6 + 2 unequal charges on the sphere S² with the Gaussian core exp(−3r²)

8 classical particles lie on the unit sphere in ℝ³: 6 of kind A with charge q = 1 and 2 of kind B with charge q = 4. A pair at chord distance r has the energy qq′ times exp(−3r²). Enclose the lowest total energy E₀.

Bounds are rounded outwards (lower ones down, upper ones up). Unless stated otherwise, gaps come from the printed bounds.

With t = x·y = 1 − r²/2, two unit charges have f(t) = exp(6t − 6). The zonal polynomials of S² are P₁ = t, P₂ = (3t² − 1)/2, P₃ = (5t³ − 3t)/2, P₄ = (35t⁴ − 30t² + 3)/8, … By the addition theorem, Σ_ij z_i z_j P_k(t_ij) ≥ 0 for any weights z.

First take z = q. Then any h = Σ c_k P_k ≤ f with c₁, c₂, … ≥ 0 gives E₀ ≥ [196c₀ − 38h(1)]/2, as Σq = 14 and Σq² = 38. That is the Delsarte–Yudin problem for M = 98/19 ≈ 5.158 equal particles. If their low multipoles vanished, a particle's partners would have Σ t^j = M⟨t^j⟩ − 1, with the uniform average ⟨t^j⟩, that is −1, 0.7193, −1, … The best h of degree m touches f at the nodes t of their Gauss or Radau rule, with weights w, and proves 19 Σ w f. The table uses the unrounded t and w.
m | t (w) | f(t) | lower bound
1 | −0.241 (4.16) | 0.0005855 | 0.046
2 | −1 (0.69), −0.089 (3.47) | 6.144×10⁻⁶, 0.001454 | 0.095

A single h touches f at the same t for all pairs, whatever their charges. Instead give pairs of the kinds a and b their own h_ab = c_ab + Σ G_k[a, b] P_k ≤ f. If the matrices G_k are positive semidefinite, each multipole term T_k = ½ Σ_ij q_i q_j G_k[a_i, a_j] P_k(t_ij) is nonnegative, and E is a constant plus Σ_pairs qq′(f − h_ab) + Σ T_k. A certificate of degree 3, checked in interval arithmetic, is
h_AA = 0.029131 + 0.07274 P₁ + 0.06708 P₂ + 0.03148 P₃
h_AB = 0.013701 + 0.02944 P₁ + 0.02275 P₂ + 0.00753 P₃
h_BB = 0.006003 + 0.01192 P₁ + 0.00772 P₂ + 0.00181 P₃
The G_k pass an exact positivity test, with determinants 3.5×10⁻⁷, 3.0×10⁻⁷, 2.8×10⁻⁷. The constant is qq′c_ab for each pair, less ½q² Σ_k G_k[a, a] for each particle:
E₀ ≥ 15 × 0.029131 + 48 × 0.013701 + 16 × 0.006003 − 3 × 0.1713 − 16 × 0.02145 = 0.333561.

Semidefinite programs give the best certificates. The middle columns are the dual optimum's nearest shell with at least 0.05 partners, as t (partners), and are uncertified.
degree | A around A | A around B | B around B | lower bound | seconds
1 | −0.061 (5) | −0.197 (6) | −0.333 (1) | 0.067 | 0.06
2 | 0.216 (3.94) | 0.018 (4.52) | −0.177 (1) | 0.221 | 0.08
3 | 0.359 (2.81) | 0.079 (4.49) | −0.15 (0.64) | 0.3339 | 0.1
4 | 0.34 (2.95) | 0.105 (4.1) | −0.108 (0.74) | 0.3366 | 0.1
7 | 0.34 (2.95) | 0.105 (4.1) | −0.108 (0.74) | 0.3366 | 0.2
14 | 0.34 (2.95) | 0.105 (4.1) | −0.108 (0.74) | 0.3366 | 0.4

The best of 800 numerical descents (point group C2v) has its nearest pairs in these ranges (up to four in a row).
pairs | t (partners) | energy of all such pairs
A around A | 0.42 to 0.35 (2.67), −0.24 (0.67), −0.68 (1.33), −0.87 (0.33) | 0.18942
A around B | 0.16 (2), 0.05 (2), −0.83 (2) | 0.15891
B around B | −0.2 (1) | 0.01229
So 0.3366 ≤ E₀ ≤ 0.3607. Relative to the upper bound, the gap is 74% with a single h of degree 2, and with matrices 81% at degree 1, 39% at 2, 7.4% at 3, 6.7% at 4, 6.7% at 7 and 6.7% at 14.

From unrounded values, the last gap comes from f − h on AA pairs (49%), f − h on AB pairs (21%), T₂ (12%), T₄ (9%) and other terms, each no larger (9% in all). In the degree-14 certificate, the top eigenvectors of G₁, G₂, …, times the charges, weight a B 1.61, 1.3, 0.8, −0.56 times as much as an A, against the charge ratio 4.